Choosing moments to bound the energy of a C₁₂H₁₀ hydrocarbon with two hexagons in the Hubbard model

The molecule is C₁₂H₁₀, with the SMILES C=C1C=CC2=CC=CC=C2C1=C. Its 12 carbons, numbered in that order, have one π orbital each, and the 13 bonds are 1–2–…–12, 2–11 and 5–10. The Hamiltonian is H = −t Σ hᵢⱼ + U Σ nᵢ↑nᵢ↓, where hᵢⱼ = Σσ (c†ᵢσ cⱼσ + h.c.) hops along a bond. Here t = 1 and U = 1, so energies are in units of t.

E₀ is the lowest energy of this finite lattice model with 12 π electrons. Which of nine families of constraints raise a lower bound on it most?

Bounds are rounded outwards (lower ones down, upper ones up). Unless stated otherwise, gaps and percentages come from the printed numbers.

The Hückel levels are ±2.387, ±1.796, ±1.414, ±1.143, ±0.800 and ±0.361, so 12 free electrons close a shell below a gap of 0.722, at a total of −15.80. With the interaction, the best determinant found gives E₀ ≤ −12.80207, and a Lanczos vector of spin 0 over 853,776 determinants gives E₀ ≤ −13.03190. Their difference, 0.22983, serves as the correlation energy.

A ground state makes the matrix ⟨A†B⟩ positive semidefinite for A, B in any list of operators, and has ⟨A†(Σnᵢ − 12)⟩ = 0, so the least ⟨H⟩ under these conditions is a lower bound. The first list has 1, cᵢσ, nᵢ, nᵢ↑nᵢ↓, cᵢ↑cᵢ↓, the spins Sᵢ and their adjoints. Averaging over spin rotations and particle–hole conjugation leaves 312 unknown moments, and the bound is −15.80208, which up to rounding is no better than dropping the interaction. No state has the optimal moments found. They make atom 2 empty, single and double with probabilities p₀ = 0.000, p₁ = 1.000 and p₂ = 0.000, for which Cauchy–Schwarz limits √(⟨h₁₂⟩² + ⟨h₂₃⟩² + ⟨h₂,₁₁⟩²) to √(8p₁)(√p₀ + √p₂) = 0.00, yet they have √(1.582² + 0.913² + 0.775²) = 1.98.

At atom 2 the equations of motion are
  [c₂↑, H] = −c₁↑ − c₃↑ − c₁₁↑ + n₂↓c₂↑,
  [n₂↓c₂↑, H] = n₂↓c₂↑ − (n₂↓c₁↑ − S⁻₂c₁↓ + c†₁↓c₂↑c₂↓) − (n₂↓c₃↑ − S⁻₂c₃↓ + c†₃↓c₂↑c₂↓) − (n₂↓c₁₁↑ − S⁻₂c₁₁↓ + c†₁₁↓c₂↑c₂↓).
They suggest some of these nine candidates, each taken together with adjoints, spin-rotated images and i ↔ j:
- Hubbard operators: nᵢ↓cᵢ↑ on the 12 atoms
- bond hops: c†ᵢσ cⱼσ′ on the 13 bonds
- spin-dressed electrons: Sᶻᵢcⱼ↑ + S⁻ᵢcⱼ↓ on the 13 bonds
- pair-dressed holes: c†ⱼ↓cᵢ↑cᵢ↓ on the 13 bonds
- spin-3/2 operators: S⁺ᵢcⱼ↓ on the 13 bonds
- assisted hops: Σσ (nᵢ,−σ − ½)c†ᵢσ cⱼσ on the 13 bonds
- distant hops: c†ᵢσ cₖσ′ on the 18 pairs i, k two bonds apart
- distant pairs: cᵢσ cₖσ′ on the 18 pairs i, k two bonds apart
- two-site density matrices: ρ ⪰ 0 on the 13 bonds

Each round tries every candidate left. The table gives the share of the remaining gap that it closes, and the best is kept. A row ends when its family is kept, and too large means over 3500 moments. We stop after six rounds. Figures for sets whose bounds aren't printed use unrounded values.

candidate | round 1 | round 2 | round 3 | round 4 | round 5 | round 6
Hubbard operators | 94%
bond hops | 75% | 0% | 3% | 13%
spin-dressed electrons | 0% | 54%
pair-dressed holes | 48% | 11% | 7%
spin-3/2 operators | 0% | 0% | 5% | 3% | 0.2% | 0%
assisted hops | 38% | 0% | 0% | 3% | 1% | too large
distant hops | 0% | 0% | 0.1% | 6% | 8%
distant pairs | 0% | 0% | 0% | <0.1% | 0% | 0.1%
two-site density matrices | 32% | 0% | 0% | 5% | 1% | 3%

round | added | moments | largest block | seconds for the kept set | E₀ ≥ | gap/correlation energy
1 | Hubbard operators | 408 | 24 | 0.1 | −13.19336 | 70%
2 | spin-dressed electrons | 806 | 50 | 0.5 | −13.10615 | 32%
3 | pair-dressed holes | 1462 | 76 | 2.3 | −13.10080 | 30%
4 | bond hops | 1832 | 76 | 4.3 | −13.09211 | 26%
5 | distant hops | 2559 | 76 | 11 | −13.08707 | 24%
6 | two-site density matrices | 2559 | 76 | 12 | −13.08546 | 23%

The spin-dressed electrons work together with the Hubbard operators: they raise the bound by under 0.001 in round 1, but by 0.08721 in round 2. Once the Hubbard operators are in, the gain from bond hops falls from 2.078 to under 0.001. Leaving one family out of the final set multiplies its gap by 2.7 (Hubbard operators), 1.84 (spin-dressed electrons), 1.19 (pair-dressed holes), 1.17 (bond hops), 1.12 (distant hops) and 1.03 (two-site density matrices).

Here are some uncertified moments of the optima found, beside the trial state's. Spin correlations are left out where the energy needn't fix them yet.

moment | round 1 | round 2 | round 6 | trial state
⟨n₁↑n₁↓⟩ | 0.145 | 0.168 | 0.173 | 0.187
⟨n₂↑n₂↓⟩ | 0.204 | 0.215 | 0.216 | 0.218
⟨n₃↑n₃↓⟩ | 0.185 | 0.198 | 0.203 | 0.210
⟨n₄↑n₄↓⟩ | 0.186 | 0.200 | 0.203 | 0.210
⟨n₅↑n₅↓⟩ | 0.203 | 0.215 | 0.216 | 0.224
⟨h₁₂⟩ | 1.485 | 1.511 | 1.511 | 1.538
⟨h₂₃⟩ | 0.944 | 0.929 | 0.927 | 0.901
⟨h₂,₁₁⟩ | 0.796 | 0.789 | 0.791 | 0.780
⟨h₃₄⟩ | 1.522 | 1.549 | 1.557 | 1.587
⟨h₄₅⟩ | 0.954 | 0.939 | 0.934 | 0.909
⟨S₁·S₂⟩ | – | −0.292 | −0.288 | −0.290
⟨S₂·S₃⟩ | – | −0.119 | −0.106 | −0.093
⟨S₂·S₁₁⟩ | – | −0.084 | −0.071 | −0.069
⟨S₃·S₄⟩ | – | −0.307 | −0.300 | −0.301

The mean occupations per one-electron orbital, each rounded on its own, are:

level | round 1 | round 2 | round 6 | trial state
−2.387 | 1.995 | 1.993 | 1.994 | 1.992
−1.796 | 1.990 | 1.990 | 1.990 | 1.989
−1.414 | 1.985 | 1.986 | 1.986 | 1.986
−1.143 | 1.977 | 1.983 | 1.982 | 1.985
−0.800 | 1.954 | 1.967 | 1.967 | 1.979
−0.361 | 1.822 | 1.885 | 1.895 | 1.946
0.361 | 0.178 | 0.115 | 0.105 | 0.054
0.800 | 0.045 | 0.033 | 0.033 | 0.021
1.143 | 0.023 | 0.017 | 0.018 | 0.015
1.414 | 0.015 | 0.014 | 0.014 | 0.014
1.796 | 0.010 | 0.010 | 0.010 | 0.011
2.387 | 0.005 | 0.007 | 0.006 | 0.008

With the multipliers checked in interval arithmetic, the families kept give −13.08546 ≤ E₀ ≤ −13.03190. For other values of U, here is the bracket with the first list and Hubbard operators, and the share of it that one more family closes.

U | 2 | 4 | 8 | 16
E₀ ≤ | −10.715 | −7.359 | −4.166 | −2.164
E₀ ≥ | −11.222 | −8.477 | −5.484 | −3.082
bond hops | 0% | 0.1% | 0.4% | 0.4%
spin-dressed electrons | 55% | 52% | 53% | 56%
pair-dressed holes | 9% | 7% | 5% | 2%
spin-3/2 operators | 0% | 0% | 0% | 0%
assisted hops | 0% | 0% | 0% | 0%
distant hops | 0% | 0% | 0% | 0%
distant pairs | 0% | 0% | 0% | 0%
two-site density matrices | 0% | 0% | 0% | 0%